Bottom of the lowest band, from local energies, in a simple cubic lattice with space group Pm3̄m

A particle in the infinite continuum has H = −∇² + V, where

V = 0.4 C₁
C₁ = cos 2x cos y + cos 2x cos z + cyclic

Lengths are in units of a/2π and energies of (2πħ/a)²/2m, for a cube of side a. Reciprocal vectors G = (h, j, l) have integer entries, and |G|² = h² + j² + l². Bound the least energy E₀, which is measured from V's mean. “+ cyclic” adds the two images, under x → y → z → x, of all the terms before it in its sum.

Bounds and percentage ranges are rounded outwards (lower limits down, upper ones up). Percentages come from the printed numbers.

Term by term, V ≥ v = −(0.4×6) = −2.4. To improve on E₀ ≥ −2.4, write H = (∇ + ∇S)†·(∇ + ∇S) + ε, with S real and periodic. Here ε = V + ∇²S − |∇S|² is the local energy of exp(−S). The first term is nonnegative and annihilates exp(−S), so min ε ≤ E₀ ≤ max ε (Barta).

Build S from C₁. Each symmetrized wave C below has −∇²C = tC, so its coefficient in ∇Cᵢ·∇Cⱼ is that in CᵢCⱼ times (tᵢ + tⱼ − t)/2.

wave | t | size at most
C₁ | 5 | 6
C₂ = cos(x + y) + cos(x − y) + cyclic | 2 | 6
C₃ = cos 2x + cos 2y + cos 2z | 4 | 3
C₄ = cos 2x cos y cos z + cyclic | 6 | 3
C₅ = cos(2x + 2y) + cos(2x − 2y) + cyclic | 8 | 6
C₆ = cos 3x cos y + cos 3x cos z + cyclic | 10 | 6
C₇ = cos 2x cos 2y cos 2z | 12 | 1
C₈ = cos 3x cos 2y cos z + cos 3x cos y cos 2z + cyclic | 14 | 6
C₉ = cos 4x + cos 4y + cos 4z | 16 | 3
C₁₀ = cos 4x cos y cos z + cyclic | 18 | 3
C₁₁ = cos(3x + 3y) + cos(3x − 3y) + cyclic | 18 | 6
C₁₂ = cos 4x cos 2y + cos 4x cos 2z + cyclic | 20 | 6

C₁² = 3/2 + (3/4) C₂ + (1/2) C₃ + 2 C₄ + (1/2) C₅ + (1/2) C₆ + 3 C₇ + C₈ + (1/2) C₉ + C₁₀ + (1/4) C₁₁ + (1/4) C₁₂, so |∇C₁|² = 15/2 + 3 C₂ + (3/2) C₃ + 4 C₄ + (1/2) C₅ − 3 C₇ − 2 C₈ − (3/2) C₉ − 4 C₁₀ − C₁₁ − (5/4) C₁₂

For S = s₁C₁, ε has mean −7.5 s₁², and its terms include C₁ times 0.4 − 5 s₁.

The coefficient 0.08 would make ∇²S cancel V. Taking just that, S = 0.08 C₁ gives
ε = −0.048 − 0.0192 C₂ − 0.0096 C₃ − 0.0256 C₄ − 0.0032 C₅ + 0.0192 C₇ + 0.0128 C₈ + 0.0096 C₉ + 0.0256 C₁₀ + 0.0064 C₁₁ + 0.008 C₁₂.
The waves add up to at most 0.52800 in size, so E₀ ≥ −0.5760.

Subdivision proves −0.2371 ≤ ε ≤ 0.001 everywhere.

Since min ε is concave in S, it can be maximized numerically, and then proved by subdivision. The listed waves join S in order of their terms' sizes in the last ε above. The shortfall is measured from the upper end of −0.0494 ≤ E₀ ≤ −0.0493, which Ritz's method and a Schur complement give in 848 fully symmetric functions (the ground state is positive, so it has that symmetry).

waves in S | rounded coefficient of C₁ | E₀ ≥ | relative shortfall | time
C₁ | 0.080 | −0.2371 | 381% | 87 ms
+ C₂, C₄ | 0.077 | −0.1305 | 165% | 2.2 s
+ C₈, C₁₀, C₁₂ | 0.080 | −0.0982 | 99% | 0.8 s
+ C₃, C₅, C₆, C₇, C₉, C₁₁ | 0.080 | −0.0675 | 37% | 0.7 s

Add one wave to C₁ and optimize again, for six of the eleven others. C₂ with a rounded coefficient of −0.022 gives E₀ ≥ −0.1314 (removing 56% of the shortfall), C₄ with −0.016 gives −0.2127 (13%), C₁₀ with 0.0017 gives −0.2056 (17%) and C₁₂ with 0.0015 gives −0.1916 (24%). C₈ and C₁₁ each remove little or nothing.

Second-order perturbation theory gives −0.4²×(3/2)/5 ≈ −0.04800, which is provably too high, by 2.6% to 2.9% of |E₀|.